A quantum dot of 15 unit cubes in three layers

Layer 1:
A B · ·
· C D ·
E F G ·

Layer 2:
· H · ·
· I J K
L M N ·

Layer 3:
· · · ·
· · · ·
· O · ·

Layers are stacked along z, with x to the right and y up the page. Bound the lowest eigenvalue λ of the continuum −∇² in the union of A to O, with ψ = 0 on its surface. Where is the coarse lower bound's slack?

Bounds are rounded outwards (lower ones down, upper ones up). Gaps come from the printed bounds.

Enlarging the dot lowers λ, so the enclosing 4×3×3 box gives λ ≥ π²(1/16 + 1/9 + 1/9) ≥ 2.810. The ball of the same volume 15, with a radius just under 1.5300, lies lower too (Faber–Krahn), so λ ≥ π²/1.5300² ≥ 4.216. Along a wall-to-wall chord of length ℓ, the kinetic energy is at least π²/ℓ² per unit probability. Summed over the axis-parallel chords through a point, 1/ℓ² is 1/9 + 1/9 + 1/9 = 1/3 in F and M; 1/9 + 1/9 + 1/4 = 17/36 in I; 1/9 + 1/4 + 1/4 = 11/18 in B, C, G, J and N; 1/4 + 1/4 + 1/4 = 3/4 in D; 1/9 + 1/4 + 1 = 49/36 in E, H and L; 1/9 + 1 + 1 = 19/9 in K and O; and no less in A. So λ ≥ π²/3 ≥ 3.289.

A plane section, which costs at least its own lowest level (certified separately), can replace two of the chords. Each cube then pays for its section and for the chord normal to it.

normal | sections and their lower bounds | a cheapest cube | λ ≥
x | BCFHIMO 3.47; DGJN 4.93; EL 12.33; A, K 19.73 | F: 3.47 + π²/9 | 4.56
y | EFGLMNO 3.26; CDIJK 4.69; ABH 9.58 | F: 3.26 + π²/9 | 4.35
z | HIJKLMN 4.29; ABCDEFG 4.45; O 19.73 | M: 4.29 + π²/9 | 5.38

The inscribed 2×2×2 box CDFGIJMN gives λ ≤ 3π²/4 ≤ 7.403. A better trial state mixes the normalized ground states of four boxes, each extended by zero: u₁ on CDFGIJMN (2×2×2, level 7.403), u₂ on BCFHIM (1×3×2, level 13.44), u₃ on EFGLMN (3×1×2, level 13.44) and u₄ on IJK (3×1×1, level 20.84). Where they overlap, (∫uᵢuⱼ, ∫∇uᵢ·∇uⱼ) is (0.486, 2.94) for u₁u₂ and u₁u₃; (0.291, 1.77) for u₁u₄; (0.256, 1.20) for u₂u₃; (0.153, 0.718) for u₂u₄. These are rounded to the safe side, and ψ = 20u₁ + 2u₂ + 2u₃ + u₄ has ∫ψ² ≥ 501.06 and ∫|∇ψ|² ≤ 3643.232, so λ ≤ 7.272.

Hersch's method gives each shared face its own number p, and adds p∫ψ² over that face to the energy on one side and −p∫ψ² on the other, which changes nothing in total. Each cube then separates into intervals with these Robin coefficients at their ends (∞ at walls), and λ is at least the lowest cube's level. The table gives each interval's two coefficients and its ground state, with rounded constants and coordinates measured within the cube, and adds up the exact levels, each rounded down.

cube | x ends: ground state | y | z | level ≥
A | (∞, −3.6): sinh(3.59x) | (∞, ∞): sin(πy) | (∞, ∞): sin(πz) | −12.93 + 9.86 + 9.86 = 6.79
B | (3.6, ∞): sin(2.53(1−x)) | (−1.9, ∞): sinh(1.80(1−y)) | (∞, 0.5): sin(1.84z) | 6.39 − 3.24 + 3.37 = 6.52
C | (∞, 0.4): sin(1.79x) | (−0.1, 1.9): sin(0.990(1−y) + 0.48) | (∞, −0.1): sin(1.50z) | 3.20 + 0.97 + 2.26 = 6.43
D | (−0.4, ∞): sin(1.26(1−x)) | (0.2, ∞): sin(1.69(1−y)) | (∞, −0.2): sin(1.43z) | 1.59 + 2.85 + 2.05 = 6.49
E | (∞, −2.3): sinh(2.25x) | (∞, ∞): sin(πy) | (∞, −0.2): sin(1.43z) | −5.06 + 9.86 + 2.05 = 6.85
F | (2.3, 0.1): sin(1.18x + 0.47) | (∞, 0.1): sin(1.63y) | (∞, 0): sin(πz/2) | 1.39 + 2.66 + 2.46 = 6.51
G | (−0.1, ∞): sin(1.50(1−x)) | (∞, −0.2): sin(1.43y) | (∞, −0.1): sin(1.50z) | 2.26 + 2.05 + 2.26 = 6.57
H | (∞, ∞): sin(πx) | (−2.2, ∞): sinh(2.14(1−y)) | (−0.5, ∞): sin(1.17(1−z)) | 9.86 − 4.58 + 1.35 = 6.63
I | (∞, 0.4): sin(1.79x) | (−0.4, 2.2): sin(0.753(1−y) + 0.33) | (0.1, ∞): sin(1.63(1−z)) | 3.20 + 0.56 + 2.66 = 6.42
J | (−0.4, 3.6): sin(0.909(1−x) + 0.25) | (0.2, ∞): sin(1.69(1−y)) | (0.2, ∞): sin(1.69(1−z)) | 0.82 + 2.85 + 2.85 = 6.52
K | (−3.6, ∞): sinh(3.59(1−x)) | (∞, ∞): sin(πy) | (∞, ∞): sin(πz) | −12.93 + 9.86 + 9.86 = 6.79
L | (∞, −2.5): sinh(2.46x) | (∞, ∞): sin(πy) | (0.2, ∞): sin(1.69(1−z)) | −6.08 + 9.86 + 2.85 = 6.63
M | (2.5, 0.3): sin(1.31x + 0.48) | (∞, 0.4): sin(1.79y) | (0, 3.6): cos(1.24z) | 1.72 + 3.20 + 1.53 = 6.45
N | (−0.3, ∞): sin(1.35(1−x)) | (∞, −0.2): sin(1.43y) | (0.1, ∞): sin(1.63(1−z)) | 1.82 + 2.05 + 2.66 = 6.53
O | (∞, ∞): sin(πx) | (∞, ∞): sin(πy) | (−3.6, ∞): sinh(3.59(1−z)) | 9.86 + 9.86 − 12.93 = 6.79

Hence λ ≥ 6.42, set by I, which beats the planes' 5.38. Subdividing tightens this. Each row below uses the optimal p on its grid for the lower bound, and Rayleigh–Ritz with piecewise triquadratic functions for the upper one. Graded parts grow as 1:3:5 from both ends.

parts per side | numbers p | functions | lower | upper | gap/upper | time
1 | 21 | 45 | 6.50 | 6.97 | 6.7% | 20 ms
2 equal | 264 | 619 | 6.62 | 6.87 | 3.6% | 60 ms
4 equal | 2496 | 6231 | 6.72 | 6.84 | 1.8% | 0.7 s
4 graded | 2496 | 6231 | 6.755 | 6.833 | 1.1% | 0.7 s
6 graded | 8856 | 22595 | 6.788 | 6.828 | 0.59% | 6.3 s

With undivided cubes, the best p makes all 15 levels equal, and their Lagrange multipliers act as probabilities. On the best trial state the 15 inequalities have a total slack of 6.828 − 6.50 ≈ 0.33. The shares, uncertified, are:

cube | multiplier | trial probability | slack
M | 15.7% | 14.9% | 29.9%
I | 14.7% | 14.4% | 13.3%
C | 14.2% | 13.7% | 14.9%
F | 11.9% | 13.0% | 12.8%
J | 11.8% | 11.6% | 11.1%
D | 10.1% | 10.5% | 2.6%
N | 9.3% | 10.3% | 1.7%
G | 8.3% | 9.6% | 0.6%
B | 1.1% | 0.5% | 4.6%
L | 0.8% | 0.5% | 1.9%
H, E (each) | 0.7% | 0.4% | 1.6%
O | 0.4% | 0.1% | 1.8%
K | 0.2% | 0.1% | 1.4%
A | 0.1% | <0.1% | 0.2%